Temple and Schur bounds for Fe₄Ni as a sulfide-bridged cubane with a dangling site

Sites 1, 2, 3 are Fe²⁺ (s = 2); site 4 is Ni²⁺ (s = 1); site 5 is Fe³⁺ (s = 5/2). H = Σ J Sᵢ·Sⱼ over 7 bonds (model values, cm⁻¹):
J = 170 on 4–5
J = 150 on 1–3, 2–3
J = 130 on 1–2
J = 100 on 2–4, 3–4
J = 80 on 1–4
Bound E(S), the lowest energy of total spin S, and find the ground state's spin.

Bounds are rounded outwards (lower ones down, upper ones up), and the squared elements w and the terms of Schur's sum are rounded up. Errors and differences come from the printed numbers.

With S(…) summing spins, H is H₀ = 130 S₁·S₂ + 150 S(1,2)·S₃ + 100 S(1,2,3,5)·S₄ plus V = −20 S₁·S₄ + 70 S₄·S₅. If S(1,2), S(1,2,3) and S(1,2,3,5) have spins a, b and c, H₀ has Kambe's levels ε = −10 a(a+1) + 75 b(b+1) − 50 c(c+1) + 50 S(S+1) − 1330. Piece by piece,
  −20 S₁·S₄ ≥ −20×2×1 = −40
  70 S₄·S₅ ≥ −70×1×(5/2 + 1) = −245
So V ≥ −40 − 245 = −285.

By Weyl, a sector's nth level is at least its nth ε − 285; ρ is this bound for n = 2. Its first Kambe state has ⟨H⟩ = η ≥ E, where each bond of V adds J × projection factors × the dot product of the groups it joins. V's squared elements w to other states follow from 6j symbols, and only nonzero ones are listed. Temple gives E ≥ η − Σw/(ρ − η) if η < ρ. The Schur complement gives E ≥ L if L < ρ and Σ w/(ε − 285 − L) ≤ η − L.

S = 3/2, 42 multiplets: (a, b, c) = (2, 0, 5/2) at ε = −1640, (3, 1, 5/2) at −1550, (2, 1, 5/2) at −1490, (1, 1, 5/2) at −1450, …
  η = −1640 + 0 + 70×(−7/2) = −1885, and ρ = −1835.
  To (3, 1, 5/2) at −1550: w = 20²×28/25 = 448
  To (2, 1, 5/2) at −1490: w = 20²×7/10 = 280
  To (1, 1, 5/2) at −1450: w = 20²×49/50 = 392
  To (3, 1, 3/2) at −1300: w = 20²×12/25 = 192
  To (2, 1, 3/2) at −1240: w = 20²×3/10 = 120
  To (1, 1, 3/2) at −1200: w = 20²×21/50 = 168
  Temple: E ≥ −1885 − 1600/50 ≥ −1917.00.
  Schur: L = −1898.12 works, as 448/63.12 + 280/123.12 + 392/163.12 + 192/313.12 + 120/373.12 + 168/413.12 ≤ 7.098 + 2.275 + 2.404 + 0.614 + 0.322 + 0.407 = 13.12 ≤ 13.12.

S = 5/2, 51 multiplets: (a, b, c) = (3, 1, 7/2) at ε = −1650, (2, 1, 7/2) at −1590, (1, 1, 7/2) at −1550, (4, 2, 7/2) at −1430, …
  η = −1650 − 20×(2/7)×(−9/2) + 70×(5/7)×(−9/2) = −12945/7, between −1849.286 and −1849.285, and ρ = −1875.
  To (2, 1, 7/2) at −1590: w = 20²×162/245 < 264.5
  To (4, 2, 7/2) at −1430: w = 20²×243/686 < 141.7
  To (2, 0, 5/2) at −1390: w = 20²×16/21 < 304.8
  To (3, 2, 7/2) at −1350: w = 20²×27/98 < 110.3
  To (3, 1, 5/2) at −1300: w = (−20 − 70)²×100/147 < 5511
  To (2, 2, 7/2) at −1290: w = 20²×54/1715 < 12.6
  To (2, 1, 5/2) at −1240: w = 20²×40/147 < 108.9
  To (4, 2, 5/2) at −1080: w = 20²×15/343 < 17.5
  To (3, 2, 5/2) at −1000: w = 20²×5/147 < 13.61
  To (2, 2, 5/2) at −940: w = 20²×4/1029 < 1.555
  Temple fails, as η ≥ ρ.
  Schur: L = −1889.16 works, as 264.5/14.16 + 141.7/174.16 + 304.8/214.16 + 110.3/254.16 + 5511/304.16 + 12.6/314.16 + 108.9/364.16 + 17.5/524.16 + 13.61/604.16 + 1.555/664.16 ≤ 18.68 + 0.814 + 1.424 + 0.434 + 18.119 + 0.041 + 0.3 + 0.034 + 0.023 + 0.003 = 39.872 ≤ 39.874.

Diagonalization certifies −1891.8512 ≤ E(3/2) ≤ −1891.8511. Errors from that upper end, relative to η − E ≈ −1885 + 1891.8511 = 6.8511, with Schur and Ritz keeping the lowest Kambe states exactly:
  Weyl: ≥ −1925 (484%)
  Temple: ≥ −1917.00 (367%)
  1 state: ≥ −1898.12 (92%), ≤ −1885 (100%)
  2 states: ≥ −1894.26 (35%), ≤ −1888.46 (49%)
  3 states: ≥ −1892.86 (15%), ≤ −1890.08 (26%)
  5 states: ≥ −1891.936 (1.2%), ≤ −1891.68 (2.5%)
  9 states: ≥ −1891.8560 (0.072%), ≤ −1891.840 (0.16%)
  16 states: ≥ −1891.8515 (<0.01%), ≤ −1891.8504 (0.010%)
Second-order perturbation theory, −1885 − 448/90 − 280/150 − 392/190 − 192/340 − 120/400 − 168/440 ≈ −1895.15, is too low by 48% of η − E.

For other spins Weyl gives E(7/2) ≥ −1815 from (4, 2, 9/2), E(1/2) ≥ −1735 from (3, 1, 3/2), E(9/2) ≥ −1465 from (4, 3, 11/2), and no less for the rest. So S = 3/2 is lowest, by between −1889.16 + 1891.8511 = 2.6911 and −1849.285 + 1891.8512 = 42.5662 cm⁻¹.